Counting the levels of an ion with a frozen exponential core

In the continuum in three dimensions, H = −½∇² + V(r) in atomic units, with V(r) = −2/r − 2(1/r + 6)e^(−12r). For E = −0.03, −0.05 and −0.12, limit the number N(ℓ) of levels below E with angular momentum ℓ, and the total Σ(2ℓ + 1)N(ℓ).

Limits and their constants are rounded outwards to the digits shown (lower ones down, upper ones up), before being turned into whole counts; bounds on q may have an extra margin. The tables' limits and the percentages come from the printed numbers.

In t = ln r, N(ℓ) counts the levels of −d²/dt² − q below −λ², where λ = ℓ + ½ and q = r²(E − V)/0.5. At E = −0.03, q = 4r − 0.06r² + (4r + 24r²)e^(−12r), which peaks at r ≈ 33 and vanishes at 66.7. As q ≤ 66.67 ≤ 8.5², only ℓ ≤ 7 can count (Hardy). Each nodal interval needs its own share of ∫q₊^p dt, where q₊ = max(q, 0) (Bargmann for p = 1, otherwise Glaser–Martin–Grosse–Thirring):
∫q₊ dt ≈ 133.83, times 1/2, gives N ≤ 66.92/λ
∫q₊² dt ≈ 5926.4, times 3/16, gives N ≤ 1112/λ³
∫q₊⁴ dt ≈ 1.8060×10⁷, times 945/8192, gives N ≤ 2084000/λ⁷
∫√q₊ dt ≈ 26.206, times 2/π, gives N ≤ 16.69, as V is monotonic (Calogero–Cohn)
Solvable wells in t, with y ∝ r^b, give both limits. Morse's c + A(2y − y²) has ⌈(√A − √(λ² − c))/|b| − ½⌉ levels. A negative count means none. Interval arithmetic proves:
(a) Aimed at ℓ = 0, y = r/33 allows q ≥ 66(2y − y²), so N ≥ ⌈7.624 − λ⌉.
(b) Aimed at ℓ = 5, y = r/33 allows q ≤ 3.85 + 63(2y − y²), so N ≤ ⌈7.438 − √(λ² − 3.85)⌉ for λ² > 3.85.
(c) Aimed at ℓ = 0, y = r/36 allows q ≤ 0.21 + 71(2y − y²), so N ≤ ⌈7.927 − √(λ² − 0.21)⌉.
The table has the three integral limits that depend on λ, which are to be rounded down, and the lettered ones, which are to be rounded up. Then come the range that all the limits prove, Calogero and Cohn's included, and the true N from a validated node count.
ℓ | p=1 | p=2 | p=4 | (a) | (b) | (c) | proved | N
0 | 133.9 | 8900 | 267000000 | 7.12 | none | 7.73 | 8 | 8
1 | 44.7 | 330 | 122000 | 6.12 | none | 6.50 | 7 | 7
2 | 26.8 | 71.2 | 3420 | 5.12 | 5.89 | 5.47 | 6 | 6
3 | 19.2 | 25.94 | 324 | 4.12 | 4.54 | 4.46 | 5 | 5
4 | 14.9 | 12.3 | 55.8 | 3.12 | 3.39 | 3.46 | 4 | 4
5 | 12.2 | 6.69 | 13.7 | 2.12 | 2.30 | 2.45 | 3 | 3
6 | 10.3 | 4.05 | 4.26 | 1.12 | 1.25 | 1.45 | 2 | 2
7 | 8.93 | 2.64 | 1.57 | 0.12 | 0.20 | 0.45 | 1 | 1
The total is exactly 8 + 21 + 30 + 35 + 36 + 33 + 26 + 15 = 204. For ℓ ≤ 7, Bargmann alone allows 1036, and all the integrals 497. Numerically, as λ rises from ½, N drops at λ ≈ 0.73, 1.67, 2.66, 3.66, 4.66, 5.66, 6.66 and 7.66. These have Σλ ≈ 33.36 and Σλ³ ≈ 1100, which are 50% and 99% of their Lieb–Thirring limits, 66.92 and 1112.

At E = −0.05, q = 4r − 0.1r² + (4r + 24r²)e^(−12r), which peaks at r ≈ 20 and vanishes at 40.0. As q ≤ 40.01 ≤ 6.5², only ℓ ≤ 5 can count. The integrals are about 80.500, 2133.8, 2340600 and 20.424, so N ≤ 40.26/λ, 400.1/λ³, 270100/λ⁷ and 13.01.
(a) Aimed at ℓ = 0, y = r/20 allows q ≥ 40(2y − y²), so N ≥ ⌈5.824 − λ⌉.
(b) Aimed at ℓ = 0, y = r/20 allows q ≤ 0.2 + 40(2y − y²), so N ≤ ⌈5.825 − √(λ² − 0.2)⌉.
ℓ | p=1 | p=2 | p=4 | (a) | (b) | proved | N
0 | 80.6 | 3210 | 34600000 | 5.32 | 5.61 | 6 | 6
1 | 26.9 | 119 | 15900 | 4.32 | 4.40 | 5 | 5
2 | 16.2 | 25.7 | 443 | 3.32 | 3.37 | 4 | 4
3 | 11.6 | 9.34 | 41.99 | 2.32 | 2.36 | 3 | 3
4 | 8.95 | 4.40 | 7.23 | 1.32 | 1.35 | 2 | 2
5 | 7.32 | 2.41 | 1.78 | 0.32 | 0.35 | 1 | 1
The total is exactly 6 + 15 + 20 + 21 + 18 + 11 = 91.

At E = −0.12, q = 4r − 0.24r² + (4r + 24r²)e^(−12r), which peaks at r ≈ 8.3 and vanishes at 16.7. As q ≤ 16.67 ≤ 4.5², only ℓ ≤ 3 can count. The integrals are about 33.833, 370.88, 70548 and 13.381, so N ≤ 16.92/λ, 69.54/λ³, 8139/λ⁷ and 8.52.
(a) Aimed at ℓ = 2, y = r/8.3 allows q ≥ −0.35 + 17(2y − y²), so N ≥ ⌈3.623 − √(λ² + 0.35)⌉.
(b) Aimed at ℓ = 0, y = r/7.7 allows q ≥ 15(2y − y²), so N ≥ ⌈3.372 − λ⌉.
(c) Aimed at ℓ = 2, y = r/8.3 allows q ≤ 0.68 + 16(2y − y²), so N ≤ ⌈3.500 − √(λ² − 0.68)⌉ for λ² > 0.68.
(d) Aimed at ℓ = 0, y = r/9 allows q ≤ 0.2 + 18(2y − y²), so N ≤ ⌈3.743 − √(λ² − 0.2)⌉.
ℓ | p=1 | p=2 | p=4 | (a) | (b) | (c) | (d) | proved | N
0 | 33.9 | 557 | 1050000 | 2.84 | 2.87 | none | 3.52 | 3–4 | 4
1 | 11.3 | 20.7 | 477 | 2.01 | 1.87 | 2.25 | 2.32 | 3 | 3
2 | 6.77 | 4.46 | 13.4 | 1.05 | 0.87 | 1.14 | 1.29 | 2 | 2
3 | 4.84 | 1.63 | 1.27 | 0.07 | −0.13 | 0.10 | 0.28 | 1 | 1
The total, 30, is bracketed by 3 + 9 + 10 + 7 = 29 and 4 + 9 + 10 + 7 = 30.

Where the rounded working above lands on a short decimal, the bound is taken one unit further out, to allow for the digits not shown.